Replacing the long-range repulsion in isoxazole by a short-range lower bound

The molecule is C₃H₃NO, with the SMILES c1cnoc1. Its five heavy atoms, numbered in that order, have one π orbital each, and the five bonds are 1–2–3–4–5 and 1–5. The Hamiltonian is H = −t Σ hᵢⱼ + Σ εᵢnᵢ + U Σ nᵢ↑nᵢ↓ + Σ Vᵢⱼ(nᵢ − zᵢ)(nⱼ − zⱼ), where hᵢⱼ = Σσ (c†ᵢσ cⱼσ + h.c.) hops along a bond. Here t = 2.4 eV and U = 11.13 eV. The site energy εᵢ is −2 eV on nitrogen 3, −12 eV on oxygen 4, and 0 elsewhere. The core charge zᵢ is 2 on atom 4, and 1 elsewhere. The geometry is idealized as flat, with bonds of 1.4 Å and regular rings. The last sum has each pair of atoms once. At r Å apart, Vᵢⱼ is the Mataga–Nishimoto form U/(1 + Ur/14.4) rounded to 0.01 eV, which at the shortest distances gives 5.35 eV at 1.40 Å and 4.05 eV at 2.265 Å.

E₀ is the lowest energy of this finite Pariser–Parr–Pople model with six π electrons. How much of the repulsion can a short-range model keep, while staying below it as an operator?

Bounds are rounded outwards (lower ones down, upper ones up), and the uniform repulsion W is rounded down. Errors come from the printed numbers, and those marked ≤ are rounded up.

Up to one-body terms the repulsion is ½Σᵢⱼ Vᵢⱼnᵢnⱼ, with Vᵢᵢ = U. Its rows are:
atom 1: 11.13, 5.35, 4.05, 4.05, 5.35
atom 2: 5.35, 11.13, 5.35, 4.05, 4.05
atom 3: 4.05, 5.35, 11.13, 5.35, 4.05
atom 4: 4.05, 4.05, 5.35, 11.13, 5.35
atom 5: 5.35, 4.05, 4.05, 5.35, 11.13

Put xᵢ = nᵢ − ρᵢ, with ρ = (1.06, 0.97, 1.22, 1.72, 1.03) rounded from the density of H's numerical ground state, so that Σxᵢ = 0; all eigenvalues below are on such neutral vectors. If V − W is positive semidefinite on them, dropping ½x·(V − W)x can only lower the energy. This is Onsager's argument, and it leaves the repulsion W and a one-body potential. The simpler model's ground state, tried in the full H, also gives an upper bound. A uniform on-site W can be as large as V's least eigenvalue, 4.977 eV. With W = 4.97 eV, the dropped term's mean in H's numerical ground state is spread over V's eigenvectors as follows.

eigenvalue v | ⟨x²⟩ along it | ½(v − 4.97)⟨x²⟩
4.977 (2 modes together) | 1.0367 | 0.004
7.883 (2 modes together) | 0.4926 | 0.717

A small semidefinite program then chooses, for each of two ranges, a W that is positive semidefinite on neutral vectors and makes that mean nearly least, and V − W ⪰ 0 is checked exactly after rounding. The table has each entry where some W isn't 0.

atom or pair | V | W on-site | W up to one bond
1 | 11.13 | 4.86 | 7.08
2 | 11.13 | 4.86 | 7.08
3 | 11.13 | 5.22 | 7.08
4 | 11.13 | 4.64 | 7.08
5 | 11.13 | 5.22 | 7.08
1–2 | 5.35 | 0 | 1.30
1–5 | 5.35 | 0 | 1.30
2–3 | 5.35 | 0 | 1.30
3–4 | 5.35 | 0 | 1.30
4–5 | 5.35 | 0 | 1.30

Each interacting model's energy is certified by Cholesky factorization in every spin sector, in about 0.03 s. The best determinant found, which breaks spin symmetry with |n↑ − n↓| up to 0.13, gives −22.4510 eV, which is 1.0499 eV above the last row's upper bound. Errors are measured from that bound, as shares of this correlation energy.

W | largest eigenvalue of V − W | dropped term's mean in H's state | Σ⟨nᵢ↑nᵢ↓⟩ in the simpler model | E₀ ≥ | E₀ ≤ | lower bound's error
none (Hartree) | 7.88 | 4.521 | 1.83 | −29.2708 | −22.1314 | 550%
uniform on-site | 2.91 | 0.721 | 1.60 | −24.2853 | −23.4300 | 75%
on-site | 3.09 | 0.715 | 1.59 | −24.2793 | −23.4295 | 74%
up to one bond | 0.00 | 0.000 | 1.55 | −23.5010 | −23.5009 | ≤0.01%
all of V | 0.00 | 0.000 | 1.55 | −23.5010 | −23.5009 | –

Cutting V off in the fluctuations x, while keeping the one-body potential, isn't safe. Taking U alone or U and the bonds' Vᵢⱼ as W leaves least eigenvalues of −6.15 and −6.55 eV in V − W, and gives energies of about −20.360 and −23.462 eV, both above E₀.